Torsional levels of 2,2'-bifuran

Let φ be the O–C–C–O dihedral angle of 2,2'-bifuran (SMILES c1coc(-c2ccco2)c1). In cm⁻¹, on 2π-periodic functions,

H = −F d²/dφ² + V, F = 0.615, V = 726 + 135 cos φ − 501 cos 2φ + 125 cos 3φ + 42 cos 4φ + 7 cos 5φ.

V was fitted to MP2/def2-TZVP energies along a relaxed scan (rms error 10 cm⁻¹), and F to the inverse reduced moment of inertia; the rounded numbers define H. Let E₀ < E₁ < … be the levels whose states are even in φ. Bound the ground level E₀ and the spacings above it, and find what they prove about the shape of 2,2'-bifuran. All claims are about this model, not about experiment.

Bounds, including derived ones, the tabulated min U and any figure marked "at least", are rounded outwards (lower ones down, upper ones up). Percentages come from the printed numbers.

Between 0° and 180°, V peaks at 0° (534.0) and 94° (1276.7). The well at 11° has V = 533.062 and V″ = 198.517, so its harmonic quantum is √(2·0.615·198.517) = 15.626 and its harmonic ground level 540.875. The well at 180° has V = 0.000 and V″ = 2767.00, so its harmonic quantum is √(2·0.615·2767.00) = 58.339 and its harmonic ground level 29.170.

For any S(φ), Barta's inequality with exp S gives E₀ ≥ min U, where U = V − 0.615(S″ + S′²). A cosine series S makes U a polynomial in cos φ, whose minimum is checked by Sturm's theorem.

S = −43.2 cos φ gives U ≈ 152.13 + 108.43 cos φ + 72.87 cos 2φ + 125.00 cos 3φ + 42.00 cos 4φ + 7.00 cos 5φ, with the minima 26.73 at 62° and 26.57 at 180°.

S = −44.335 cos φ + 0.7042 cos 2φ gives a U with the minima 29.00081 at 68° and 28.99350 at 174°.

S = −44.421197 cos φ + 0.901111 cos 2φ + 0.09622 cos 3φ gives a U with the minima 29.003247 at 74°, 29.003189 at 170° and 29.003192 at 180°.

cosines in S | best min U found | distance to the upper bound 29.003349, relative to the zero-point energy 29.0 | time
1 | 26.5 | 8.6% | 100 ms
2 | 28.9935 | 0.034% | 100 ms
3 | 29.00318 | 0.00058% | 200 ms

Excited levels need another argument. Keep cos mφ for m ≤ M. Within the omitted waves H ≥ 0.615m², and only the first 5 of them couple back, so a finite matrix bounds every level from below. That floor passes E₅ only from m ≈ √(538.7/0.615) = 29.6. The upper ends are Ritz values, and the results after this table use M = 48. Rows that would repeat the one above are left out.

M | E₀ | E₅ | time
8 | [−114, 45] | [103, 797] | 9 ms
16 | [7, 30] | [245, 574] | 10 ms
24 | [29.0024, 29.0038] | [398, 539] | 20 ms
32 | [29.003348, 29.003349] | [503, 539] | 30 ms
40 | [29.003348, 29.003349] | [538.651463, 538.651464] | 40 ms

In this table Barta's bound with 3 cosines is passed at M = 32. The lowest harmonic level, 29.170, is too high by at least 0.16.

With E₁ in [143.6692, 143.6693], the spacing E₁ − E₀ is 114.66 to 114.67. The same truncation works in the other sector, where the bounds are subtracted before rounding. Among sin mφ, the lowest level is 57.671 to 57.672 above E₀. E₀ is about 505.0 below the lowest peak, at 0°.

Which levels belong to the well at 11°? A Ritz vector's residual, over the certified distance to the neighbouring levels, bounds the error in any probability (Davis–Kahan), here by 4×10⁻⁵. The weights from 0° to 94°, with its symmetric images, are:

level | energy | weight
E₀ | [29.003348, 29.003349] | ≤ 0.001
E₁ | [143.6692, 143.6693] | ≤ 0.001
E₂ | [255.5842, 255.5843] | ≤ 0.001
E₃ | [364.6470, 364.6471] | ≤ 0.001
E₄ | [470.7371, 470.7372] | ≤ 0.001
E₅ | [538.651463, 538.651464] | ≥ 0.999

So E₅ is the first of these levels to lie mostly in that range, and it is below the well's rim, 1276.7. That conformer of 2,2'-bifuran is 509.64 to 509.65 cm⁻¹ above the ground level. Against the well at 180°, the minima alone would say 533.06, and the harmonic levels 511.71.

Gaps and ratios use the printed bounds unless stated. Intermediate decimals and uncertified values are each rounded from full precision, but the harmonic levels and the differences between wells use the printed ones.